Bottom of the lowest band, from local energies, in a hexagonal lattice with space group P6₃/mmc

A particle in the infinite continuum has H = −∇² + V, where

V = −1.5 C₁ − 1.5 C₂
C₁ = cos 2z
C₂ = [sin x − sin y − sin(x − y)] sin z

The coordinates are the phases bᵢ·r of the cell's reciprocal basis, so ∇² = ∂x² + ∂x∂y + ∂y² + 0.25∂z², with energies in units of ħ²b₁²/2m. Reciprocal vectors G = (h, j, l) have integer entries, and |G|² = h² + hj + j² + 0.25l². Bound the least energy E₀, which is measured from V's mean.

Bounds are rounded outwards (lower ones down, upper ones up). Percentages come from the printed numbers.

Term by term V ≥ −(1.5×1 + 1.5×3) = −6, and subdividing the cell proves V ≥ v = −2.77. To improve on E₀ ≥ −2.77, write H = (∇ + ∇S)†·(∇ + ∇S) + ε, with S real and periodic. Here ε = V + ∇²S − |∇S|² is the local energy of exp(−S). The first term is nonnegative and annihilates exp(−S), so min ε ≤ E₀ ≤ max ε (Barta).

Build S from C₁ and C₂. Each symmetrized wave C below has −∇²C = tC, so its coefficient in ∇Cᵢ·∇Cⱼ is that in CᵢCⱼ times (tᵢ + tⱼ − t)/2.

wave | t | size at most
C₁ | 1 | 1
C₂ | 1.25 | 3
C₃ = cos x + cos y + cos(x − y) | 1 | 3
C₄ = [cos x + cos y + cos(x − y)] cos 2z | 2 | 3
C₅ = cos(2x − y) + cos(x − 2y) + cos(x + y) | 3 | 3
C₆ = [sin x − sin y − sin(x − y)] sin 3z | 3.25 | 3
C₇ = cos 2x + cos 2y + cos(2x − 2y) | 4 | 3
C₈ = [cos(2x − y) + cos(x − 2y) + cos(x + y)] cos 2z | 4 | 3
C₉ = cos 4z | 4 | 1
C₁₀ = [cos 2x + cos 2y + cos(2x − 2y)] cos 2z | 5 | 3

C₁² = 1/2 + (1/2) C₉, so |∇C₁|² = 1/2 − (1/2) C₉
C₁C₂ = −(1/2) C₂ + (1/2) C₆, so ∇C₁·∇C₂ = −(1/4) C₂ − (1/4) C₆
C₂² = 3/4 − (1/2) C₃ − (3/4) C₁ + (1/2) C₄ + (1/2) C₅ − (1/4) C₇ − (1/2) C₈ + (1/4) C₁₀, so |∇C₂|² = 15/16 − (3/8) C₃ − (9/16) C₁ + (1/8) C₄ − (1/8) C₅ + (3/16) C₇ + (3/8) C₈ − (5/16) C₁₀

For S = s₁C₁ + s₂C₂, ε has mean −0.5 s₁² − 0.9375 s₂², and its terms include C₁ times −1.5 − s₁ + 0.5625 s₂² and C₂ times −1.5 − 1.25 s₂ + 0.5 s₁s₂.

The coefficients −1.5 and −1.2 would make ∇²S cancel V. Tuned for a term-by-term estimate, S = −0.5 C₁ − 0.38 C₂ gives
ε = −0.260375 − 0.918775 C₁ − 0.93 C₂ + 0.05415 C₃ − 0.01805 C₄ + 0.01805 C₅ + 0.095 C₆ − 0.027075 C₇ − 0.05415 C₈ + 0.125 C₉ + 0.045125 C₁₀.
The waves add up to at most 4.769 in size, so E₀ ≥ −5.03, which is no better than v.

Tuned for the true minimum, S = −0.67 C₁ − 0.59 C₂ gives
ε = −0.55079375 − 0.63419375 C₁ − 0.56485 C₂ + 0.1305375 C₃ − 0.0435125 C₄ + 0.0435125 C₅ + 0.19765 C₆ − 0.06526875 C₇ − 0.1305375 C₈ + 0.22445 C₉ + 0.10878125 C₁₀.
Subdivision proves −1.43 ≤ ε ≤ 2.9 everywhere.

Since min ε is concave in S, it can be maximized numerically, and then proved by subdivision. The listed waves join S in order of their terms' sizes in the last ε above. The shortfall is measured from the upper end of −1.0660 ≤ E₀ ≤ −1.0659, which Ritz's method and a Schur complement give in 833 fully symmetric functions (the ground state is positive, so it has that symmetry).

waves in S | rounded coefficients of C₁, C₂ | E₀ ≥ | relative shortfall | time
C₁ and C₂ | −0.67, −0.59 | −1.423 | 34% | 0.1 s
+ C₃, C₆ | −0.62, −0.60 | −1.287 | 21% | 0.7 s
+ C₈, C₉, C₁₀ | −0.65, −0.66 | −1.188 | 11% | 0.5 s
+ C₄, C₅, C₇ | −0.74, −0.70 | −1.147 | 7.6% | 0.5 s
+ 10 more from the previous row's ε | −0.78, −0.77 | −1.090 | 2.3% | 0.8 s

Add one wave to C₁ and C₂ and optimize again, for six of the eight others. C₃ with a rounded coefficient of 0.13 gives E₀ ≥ −1.287 (removing 38% of the shortfall), C₈ with −0.034 gives −1.329 (26%) and C₁₀ with 0.022 gives −1.372 (14%). C₆, C₇ and C₉ each remove little or nothing.

Second-order perturbation theory gives −1.5²×(1/2)/1 − 1.5²×(3/4)/1.25 ≈ −2.475, which is provably too low, by about 132% of |E₀|.